Effective mass along ∇x from the ground state's density, in a hexagonal lattice with space group P6̄

In the infinite continuum, H = −∇² + (∇²√ρ)/√ρ has ground state √ρ, where

ρ = 1 + 0.25 C₁ − 0.15 C₂ − 0.2 C₃
C₁ = cos z
C₂ = [sin x − sin y − sin(x − y)] cos z
C₃ = sin(2x − y) − sin(x − 2y) − sin(x + y)

The coordinates are the phases of the reciprocal basis vectors, in which ∇² = ∂x² + ∂x∂y + ∂y² + 0.5∂z². For small k along ∇x the lowest band is φ|k|². Bound φ = m/m*, which is also a mean-field condensate's superfluid fraction at this density.

Bounds and percentage ranges are rounded outwards (lower limits down, upper ones up). Percentages come from the printed numbers.

For periodic u, the state √ρ exp(iκ(x + u)) has energy κ²J, where J = ⟨ρ|∇(x + u)|²⟩ is a mean over the cell. The best u is exact to order κ², so φ = min J. Subdividing the cell proves 0.19 ≤ ρ ≤ 1.81, so φ ≥ 0.19. By Cauchy–Schwarz, any conserved current also gives a lower bound. A uniform one gives φ ≥ 1/⟨1/ρ⟩ ≥ 0.86. At fixed x, ρ averages to 1, so no u(x) improves on φ ≤ 1.

Any u has a residual r = ∇·ρ∇(x + u), and correcting it would lower J by exactly ⟨r (−∇·ρ∇)⁻¹ r⟩. Replacing ρ there by its extremes puts the minimum between J − R/0.19 and J − R/1.81, where R = ⟨r (−∇²)⁻¹ r⟩. These 43 waves are needed, with −∇²f = tf:

wave | t | mean square
f₁ = cos x cos z | 1.5 | 1/4
f₂ = cos(x − y) cos z | 1.5 | 1/4
f₃ = cos y cos z | 1.5 | 1/4
f₄ = cos(2x − y) | 3 | 1/2
f₅ = cos(x + y) | 3 | 1/2
f₆ = cos x | 1 | 1/2
f₇ = sin x | 1 | 1/2
f₈ = cos(x − y) | 1 | 1/2
f₉ = sin(x − y) | 1 | 1/2
f₁₀ = sin y | 1 | 1/2
f₁₁ = sin x cos z | 1.5 | 1/4
f₁₂ = sin(x − y) cos z | 1.5 | 1/4
f₁₃ = sin y cos z | 1.5 | 1/4
f₁₄ = sin(2x − y) | 3 | 1/2
f₁₅ = sin(x + y) | 3 | 1/2
f₁₆ = cos x cos 2z | 3 | 1/4
f₁₇ = sin x cos 2z | 3 | 1/4
f₁₈ = cos(x − y) cos 2z | 3 | 1/4
f₁₉ = sin(x − y) cos 2z | 3 | 1/4
f₂₀ = sin(x − 2y) | 3 | 1/2
f₂₁ = sin y cos 2z | 3 | 1/4
f₂₂ = cos(2x − y) cos z | 3.5 | 1/4
f₂₃ = cos(x + y) cos z | 3.5 | 1/4
f₂₄ = sin 2x | 4 | 1/2
f₂₅ = sin(2x − 2y) | 4 | 1/2
f₂₆ = sin 2x cos z | 4.5 | 1/4
f₂₇ = sin(2x − 2y) cos z | 4.5 | 1/4
f₂₈ = sin 2y cos z | 4.5 | 1/4
f₂₉ = sin(2x − y) cos 2z | 5 | 1/4
f₃₀ = sin(x + y) cos 2z | 5 | 1/4
f₃₁ = sin(x − 2y) cos 2z | 5 | 1/4
f₃₂ = sin 2x cos 2z | 6 | 1/4
f₃₃ = sin(2x − 2y) cos 2z | 6 | 1/4
f₃₄ = sin(3x − y) cos z | 7.5 | 1/4
f₃₅ = sin(3x − 2y) cos z | 7.5 | 1/4
f₃₆ = sin(2x + y) cos z | 7.5 | 1/4
f₃₇ = sin(2x − 3y) cos z | 7.5 | 1/4
f₃₈ = sin(x + 2y) cos z | 7.5 | 1/4
f₃₉ = sin 3x | 9 | 1/2
f₄₀ = sin(3x − 3y) | 9 | 1/2
f₄₁ = sin 3y | 9 | 1/2
f₄₂ = sin(4x − 2y) | 12 | 1/2
f₄₃ = sin(2x + 2y) | 12 | 1/2

∇x·∇C₁ = 0, ∇x·∇C₂ = f₁ − 0.5 f₂ − 0.5 f₃ and ∇x·∇C₃ = 1.5 f₄ − 1.5 f₅. So u = 0 has r = −0.15 f₁ + 0.075 f₂ + 0.075 f₃ − 0.3 f₄ + 0.3 f₅ and R = 0.15²×(1/4)/1.5 + 0.075²×(1/4)/1.5 + 0.075²×(1/4)/1.5 + 0.3²×(1/2)/3 + 0.3²×(1/2)/3 ≈ 0.03563, giving 0.812 ≤ φ ≤ 0.981, which gains nothing from below. Next vary u in f₁, f₂, f₄ and f₅.

−∇·(C₁∇f₁) = (1/2) f₆ + f₁₆
−∇·(C₂∇f₁) = (1/8) f₉ + (1/8) f₁₀ − (3/8) f₁₄ − (3/8) f₁₅ + (3/8) f₁₉ + (3/8) f₂₁ + (1/2) f₂₄ − (5/8) f₂₉ − (5/8) f₃₀ + (3/4) f₃₂
−∇·(C₃∇f₁) = −(3/4) f₂₇ + (3/4) f₂₈ + (3/2) f₃₄ − (3/2) f₃₆
−∇·(C₁∇f₂) = (1/2) f₈ + f₁₈
−∇·(C₂∇f₂) = −(1/8) f₇ + (1/8) f₁₀ + (3/8) f₁₄ − (3/8) f₁₇ + (3/8) f₂₀ + (3/8) f₂₁ − (1/2) f₂₅ + (5/8) f₂₉ + (5/8) f₃₁ − (3/4) f₃₃
−∇·(C₃∇f₂) = −(3/4) f₂₆ − (3/4) f₂₈ + (3/2) f₃₅ − (3/2) f₃₇
−∇·(C₁∇f₄) = 3 f₂₂
−∇·(C₂∇f₄) = (3/4) f₁₁ − (3/4) f₁₂ − (3/2) f₂₆ + (3/2) f₂₇ + (9/4) f₃₄ − (9/4) f₃₅
−∇·(C₃∇f₄) = (3/4) f₁₅ + (3/4) f₂₀ − (9/4) f₃₉ − (9/4) f₄₀ + 3 f₄₂
−∇·(C₁∇f₅) = 3 f₂₃
−∇·(C₂∇f₅) = (3/4) f₁₁ − (3/4) f₁₃ − (3/2) f₂₆ + (3/2) f₂₈ + (9/4) f₃₆ − (9/4) f₃₈
−∇·(C₃∇f₅) = −(3/4) f₁₄ + (3/4) f₂₀ + (9/4) f₃₉ + (9/4) f₄₁ − 3 f₄₃

With coefficients c₁, c₂, c₄ and c₅, J = 1 + 0.075 c₁ − 0.0375 c₂ + 0.3 c₄ − 0.3 c₅ + 0.375 c₁² + 0.375 c₂² + 1.5 c₄² + 1.5 c₅². Near its minimum, u = −0.1 f₁ + 0.05 f₂ − 0.1 f₄ + 0.1 f₅ has J ≈ 0.9653 and
r = 0.075 f₃ + 0.0125 f₆ − 0.0009375 f₇ − 0.00625 f₈ − 0.001875 f₉ − 0.0009375 f₁₀ + 0.01125 f₁₂ − 0.01125 f₁₃ − 0.0065625 f₁₄ − 0.009375 f₁₅ + 0.025 f₁₆ − 0.0028125 f₁₇ − 0.0125 f₁₈ − 0.005625 f₁₉ + 0.0028125 f₂₀ − 0.0028125 f₂₁ + 0.075 f₂₂ − 0.075 f₂₃ − 0.0075 f₂₄ − 0.00375 f₂₅ − 0.0075 f₂₆ − 0.0075 f₂₇ + 0.0140625 f₂₉ + 0.009375 f₃₀ + 0.0046875 f₃₁ − 0.01125 f₃₂ − 0.005625 f₃₃ − 0.06375 f₃₄ + 0.04875 f₃₅ + 0.06375 f₃₆ − 0.015 f₃₇ − 0.03375 f₃₈ + 0.09 f₃₉ + 0.045 f₄₀ + 0.045 f₄₁ − 0.06 f₄₂ − 0.06 f₄₃.
Then R ≈ 0.00338 (its largest parts being 28% from f₃, 13% from f₃₉ and 12% from f₂₂), so 0.947 ≤ φ ≤ 0.964. The best u has the symmetry of ∇x·∇ρ, and all such waves up to a cutoff give:

symmetrized waves in u | J ≤ | φ ≥ | φ ≤ | width/(1 − φ) | time
26 with t ≤ 3 | 0.965 | 0.951 | 0.963 | 31% | 3 ms
63 with t ≤ 6 | 0.9633 | 0.9549 | 0.9624 | 19% | 2 ms
142 with t ≤ 11 | 0.9618 | 0.9594 | 0.9616 | 5.7% | 3 ms
336 with t ≤ 19.5 | 0.96127 | 0.96092 | 0.96124 | 0.83% | 13 ms

So 1.04032 ≤ m*/m ≤ 1.04067. The table's percentages take 1 − φ as 0.03876. Second order in ρ − 1 gives 1 − 0.03563, which is provably too high, by 8.0% to 8.9% of 1 − φ. Along ∇z, φ lies in [0.96126, 0.96127], so that direction is lighter.

Changing the modulation gives:

ρ | second order | certified φ
1 + 0.125 C₁ − 0.075 C₂ − 0.1 C₃ | 0.9911 | [0.9909, 0.9910]
1 − 0.15 C₂ − 0.2 C₃ | 0.9644 | [0.9626, 0.9627]
1 + 0.25 C₁ − 0.2 C₃ | 0.9700 | [0.9677, 0.9678]
1 + 0.25 C₁ − 0.15 C₂ | 0.9944 | [0.9940, 0.9941]